The spin population of C8 in triplet m-xylylene from energy bounds alone

m-Xylylene, C₈H₈, is the planar ring C(CH₂)–CH–C(CH₂)–CH–CH–CH, numbered 1 to 6 in that order, with C7 on C1 and C8 on C3. The ring atoms lie on a circle in the yz plane, with z pointing from its centre to C2 and numbers increasing from +z towards +y, and outside bonds are radial (120° angles within substituents). Its bonds, and their symmetric copies, are C1–C2 = 1.42, C3–C4 = 1.43, C4–C5 = 1.39, C1–C7 = 1.41 and C–H = 1.09 Å. Ĥ is the Coulomb Hamiltonian of 8 π electrons (48 more are frozen) in 8 orbitals: π₁² π₂² π₃² π₄¹ π₅¹ of Hartree–Fock (ROHF) in cc-pVDZ, and the 3 virtual π combinations closest to the STO-3G space. Its rounded integrals define a finite-basis problem, not the continuum one. Energies are in mEh, with totals counted from E(ROHF) = −307.548 Eh. The spin-averaged Fock levels are π₁ −507, π₂ −373 (24% each on C1 and C3), π₃ −352 (35% on C5), π₄ −103 (42% each on C7 and C8), π₅ −101 (37% each on C7 and C8), π₆ 264 (37% on C5), π₇ 297 (26% each on C1 and C3) and π₈ 481 (18% each on C1 and C3). Percentages are uncertified weights of orbitals on atoms and, below, of vectors in excitations i → a of the ROHF determinant (only the largest are listed).

ψ is the lowest of 1192 ³B₂ states (in C₂v), and A is the spin population of C8, n↑ − n↓ on that atom for the largest S_z, averaged over its C₂v images. Operators are projected on these states. Atomic orbitals are the valence STO-3G functions, projected on the active orbitals and Löwdin-orthogonalized. Enclose ⟨A⟩ in ψ from the concavity of the lowest energy of Ĥ + λA, using a sharp floor under the second level and these trial states, found anew at each λ in fixed orbitals: configuration interaction truncated by excitation rank. Bounds are rounded outwards. Widths are taken from the printed bounds; other table entries, intermediate steps and diagnostics use unrounded values.

As exceptions, the worked example's bounds on ⟨A⟩, its δ, each λ* and ratios quoted in the text come from the printed numbers. The Ritz bound U is rounded up, and Temple's L down.

Shell by shell, ROHF gives 0.4183 (π₄) + 0.3706 (π₅) ≈ 0.789. A's spectrum lies between A₋ = −1 and A₊ = 1. With ψ as a trial state, the lowest ³B₂ level of Ĥ + λ(A − 0.79) obeys E₀(λ) ≤ E₀(0) + λ(⟨A⟩ − 0.79). So ⟨A⟩ is enclosed by a Ritz bound U ≥ E₀(0) and Temple's L = E − σ²/(β − E) ≤ E₀(±λ), where E and σ are a trial state's mean energy and spread. β is the second level (at λ = 0, 28% π₂ → π₅) rounded down, and is proved by an untimed Cholesky factorization after lifting the lowest state. λ is in mEh.

CISDT (594 functions) has U = −81.2. At λ = 100, L = −98.35 − 62.732²/(23 + 98.35) ≈ −130.8, so ⟨A⟩ ≥ 0.79 + (−130.8 + 81.2)/100 ≈ 0.29. At λ = −200, L = −83.61 − 62.223²/(129 + 83.61) ≈ −101.9, so ⟨A⟩ ≤ 0.79 + (−81.2 + 101.9)/200 ≈ 0.90.
λ | E | σ | β | L | ⟨A⟩
−1000 | −203.6 | 73.2 | 156 | −218.6 | ≤ 0.93
−500 | −119.5 | 66.7 | 201 | −133.4 | ≤ 0.90
−200 | −83.6 | 62.2 | 129 | −101.9 | ≤ 0.90
−100 | −78.6 | 60.3 | 100 | −99.0 | ≤ 0.97
−50 | −78.6 | 59.4 | 83 | −100.5 | ≤ 1.18
0 | −81.3 | 59.0 | 66 | −104.9 | –
20 | −83.3 | 59.0 | 58 | −108.0 | ≥ −0.55
50 | −87.5 | 59.7 | 46 | −114.2 | ≥ 0.13
100 | −98.3 | 62.7 | 23 | −130.8 | ≥ 0.29
200 | −140.0 | 79.1 | −27 | −195.5 | ≥ 0.21
500 | −406.3 | 120 | −305 | −547.4 | ≥ −0.15

Summed over excited states, the uncertified curvature −E₀″(0) is χ = 2×0.308²/150 (28% π₂ → π₅) + 2×0.0883²/278 (22% π₁ → π₄) + … ≈ 0.00144. If the uncertainty δ = U − L(0) = 23.7 and χ stayed constant, ±λ would give a width of 2δ/λ + χλ, which is least, 0.52, at λ* = √(47.4/0.00144) ≈ 180. Of the actual 0.61, rounding aside, about 63% comes from the errors of L, 32% from curvature and the rest from the error of U.

For each trial space, trying round λ in a range set by λ*, the excitation gap and A's spread, and with the width in units of 0.0839, the distance from ROHF's 0.7888 to the uncertified true 0.7049:
trial | dimension | ms each | δ | λ* | best λ tried | lower | upper | width
ROHF | 1 | <0.1 | 810 | 1100 | 100, −500 | A₋ | A₊ | 24
CIS | 22 | 0.3 | 530 | 860 | 200, −1000 | A₋ | A₊ | 24
CISD | 178 | 3 | 57 | 280 | 100, −500 | −0.4 | 1.0 | 17
CISDT | 594 | 36 | 24 | 180 | 100, −200 | 0.29 | 0.90 | 7.3
CISDTQ | 1010 | 160 | 1.5 | 46 | ±50 | 0.62 | 0.77 | 1.8
CISDTQ5 | 1173 | 240 | 0.27 | 19 | ±20 | 0.676 | 0.733 | 0.68

From CISDT to CISDTQ5, δ shrinks 89-fold and the width 11-fold. The ROHF value, 0.7888, is first excluded by CISDTQ, and CISDTQ5 proves that correlation in this space lowers ⟨A⟩ by 0.055 to 0.113. ⟨A⟩ is positive, as CISDT is the first to prove. Of the uncertified shift, −0.0839, changes of spin occupation (chiefly π₂ +0.038, π₃ +0.032, π₄ −0.058, π₅ −0.083 and π₇ +0.026) supply −0.0493. The other −0.0346 is off-diagonal, A_pq times the spin density matrix, with its largest terms from π₂–π₅ (2×0.154×(−0.0954) ≈ −0.029), π₂–π₇ (2×0.0647×0.223 ≈ 0.029) and π₅–π₇ (2×0.156×(−0.0582) ≈ −0.018).